A ferromagnet with one antiferromagnetic bond on a graph of eight sites and ten bonds

For spins ½, Dᵢⱼ = 1/4 − Sᵢ·Sⱼ projects a pair on its singlet. Up to which K is the polarized state, of energy 0, a ground state?
  (a) H = 3D₁₂ + 2D₁₃ + 3D₂₄ + 4D₃₄ + 4D₃₅ + 3D₄₆ + 4D₄₇ + 3D₆₈ + 2D₇₈ − K·D₅₇
  (b) H = 3D₁₂ + D₁₃ + 3D₂₄ + 2D₃₄ + 2D₃₅ + 3D₄₆ + 2D₄₇ + 3D₆₈ + D₇₈ − K·D₅₇
  (c) H = D₁₂ + D₁₃ + D₂₄ + D₃₄ + D₃₅ + D₄₇ + D₅₇ + D₆₈ + D₇₈ − K·D₄₆
  (d) H = D₁₂ + D₁₃ + 3D₂₄ + D₃₄ + 3D₄₆ + D₄₇ + D₅₇ + D₆₈ + D₇₈ − K·D₃₅

Bounds are rounded outwards (lower ones down, upper ones up).

(a) By the octopus inequality of Caputo, Liggett and Richthammer, a star of positive couplings obeys Σᵢ JᵢDₖᵢ ≥ Σ JᵢJⱼDᵢⱼ/ΣJ, summed over the pairs of its ends, just as a star of conductances equals a mesh. Remove sites 1, 2, 3, 6, 8 and 4 in turn:
  3D₁₂ + 2D₁₃ ≥ (6/5)D₂₃
  (6/5)D₂₃ + 3D₂₄ ≥ (6/7)D₃₄, making (34/7)D₃₄
  (34/7)D₃₄ + 4D₃₅ ≥ (68/31)D₄₅
  3D₄₆ + 3D₆₈ ≥ (3/2)D₄₈
  (3/2)D₄₈ + 2D₇₈ ≥ (6/7)D₄₇, making (34/7)D₄₇
  (68/31)D₄₅ + (34/7)D₄₇ ≥ (68/45)D₅₇
So H ≥ (68/45 − K)D₅₇, whatever the number of flipped spins.

One flipped spin with amplitudes cᵢ has 2⟨ψ|Dᵢⱼ|ψ⟩ = (cᵢ − cⱼ)². Take the network's voltages, in reverse order: c₅ = 45, c₇ = 0,
  c₄ = (31c₇ + 14c₅)/45 = 14
  c₈ = (4c₇ + 3c₄)/7 = 6
  c₆ = (c₄ + c₈)/2 = 10
  c₃ = (17c₄ + 14c₅)/31 = 28
  c₂ = (5c₄ + 2c₃)/7 = 18
  c₁ = (3c₂ + 2c₃)/5 = 22
Then 2⟨ψ|H|ψ⟩ = 3·4² + 2·6² + 3·4² + 4·14² + 4·17² + 3·4² + 4·14² + 3·4² + 2·6² − 45²K = 3060 − 2025K. The threshold is exactly K = 68/45 ≈ 1.5111.

Subtracting the mean of c leaves this unchanged, and makes the squared norm 3949 − 143²/8 = 11143/8. At K = 2, then, the ground-state energy is at least 68/45 − 2 = −22/45 ≥ −0.4889 and at most (3060 − 4050)/(2·(11143/8)) = −360/1013 ≤ −0.3553. Numerically (uncertified) it is −0.373.

(b) Remove sites 1, 2, 3, 6, 8 and 4 in turn:
  3D₁₂ + D₁₃ ≥ (3/4)D₂₃
  (3/4)D₂₃ + 3D₂₄ ≥ (3/5)D₃₄, making (13/5)D₃₄
  (13/5)D₃₄ + 2D₃₅ ≥ (26/23)D₄₅
  3D₄₆ + 3D₆₈ ≥ (3/2)D₄₈
  (3/2)D₄₈ + D₇₈ ≥ (3/5)D₄₇, making (13/5)D₄₇
  (26/23)D₄₅ + (13/5)D₄₇ ≥ (26/33)D₅₇
So H ≥ (26/33 − K)D₅₇.

The voltages are c₅ = 33, c₇ = 0,
  c₄ = (23c₇ + 10c₅)/33 = 10
  c₈ = (2c₇ + 3c₄)/5 = 6
  c₆ = (c₄ + c₈)/2 = 8
  c₃ = (13c₄ + 10c₅)/23 = 20
  c₂ = (4c₄ + c₃)/5 = 12
  c₁ = (3c₂ + c₃)/4 = 14
Then 2⟨ψ|H|ψ⟩ = 3·2² + 6² + 3·2² + 2·10² + 2·13² + 3·2² + 2·10² + 3·2² + 6² − 33²K = 858 − 1089K. The threshold is exactly K = 26/33 ≈ 0.7879.

The squared norm becomes 2029 − 103²/8 = 5623/8. At K = 1, then, the ground-state energy is at least 26/33 − 1 = −7/33 ≥ −0.2122 and at most (858 − 1089)/(2·(5623/8)) = −924/5623 ≤ −0.1643. Numerically it is −0.169.

(c) Remove sites 1, 2, 3, 5, 7 and 8 in turn:
  D₁₂ + D₁₃ ≥ (1/2)D₂₃
  (1/2)D₂₃ + D₂₄ ≥ (1/3)D₃₄, making (4/3)D₃₄
  (4/3)D₃₄ + D₃₅ ≥ (4/7)D₄₅
  (4/7)D₄₅ + D₅₇ ≥ (4/11)D₄₇, making (15/11)D₄₇
  (15/11)D₄₇ + D₇₈ ≥ (15/26)D₄₈
  (15/26)D₄₈ + D₆₈ ≥ (15/41)D₄₆
So H ≥ (15/41 − K)D₄₆.

The voltages are c₄ = 41, c₆ = 0,
  c₈ = (26c₆ + 15c₄)/41 = 15
  c₇ = (15c₄ + 11c₈)/26 = 30
  c₅ = (7c₇ + 4c₄)/11 = 34
  c₃ = (4c₄ + 3c₅)/7 = 38
  c₂ = (2c₄ + c₃)/3 = 40
  c₁ = (c₂ + c₃)/2 = 39
Then 2⟨ψ|H|ψ⟩ = 1² + 1² + 1² + 3² + 4² + 11² + 4² + 15² + 15² − 41²K = 615 − 1681K. The threshold is exactly K = 15/41 ≈ 0.3659.

The squared norm becomes 8527 − 237²/8 = 12047/8. At K = 1, then, the ground-state energy is at least 15/41 − 1 = −26/41 ≥ −0.6342 and at most (615 − 1681)/(2·(12047/8)) ≤ −0.3539. Numerically it is −0.428.

(d) Remove sites 1, 2, 6, 8, 4 and 7 in turn:
  D₁₂ + D₁₃ ≥ (1/2)D₂₃
  (1/2)D₂₃ + 3D₂₄ ≥ (3/7)D₃₄, making (10/7)D₃₄
  3D₄₆ + D₆₈ ≥ (3/4)D₄₈
  (3/4)D₄₈ + D₇₈ ≥ (3/7)D₄₇, making (10/7)D₄₇
  (10/7)D₃₄ + (10/7)D₄₇ ≥ (5/7)D₃₇
  (5/7)D₃₇ + D₅₇ ≥ (5/12)D₃₅
So H ≥ (5/12 − K)D₃₅.

The voltages are c₃ = 24, c₅ = 0,
  c₇ = (7c₅ + 5c₃)/12 = 10
  c₄ = (c₃ + c₇)/2 = 17
  c₈ = (4c₇ + 3c₄)/7 = 13
  c₆ = (3c₄ + c₈)/4 = 16
  c₂ = (6c₄ + c₃)/7 = 18
  c₁ = (c₂ + c₃)/2 = 21
Then 2⟨ψ|H|ψ⟩ = 3² + 3² + 3·1² + 7² + 3·1² + 7² + 10² + 3² + 3² − 24²K = 240 − 576K. The threshold is exactly K = 5/12 ≈ 0.4167.

The squared norm becomes 2155 − 119²/8 = 3079/8. At K = 1, then, the ground-state energy is at least 5/12 − 1 = −7/12 ≥ −0.5834 and at most (240 − 576)/(2·(3079/8)) = −1344/3079 ≤ −0.4365. Numerically it is −0.478.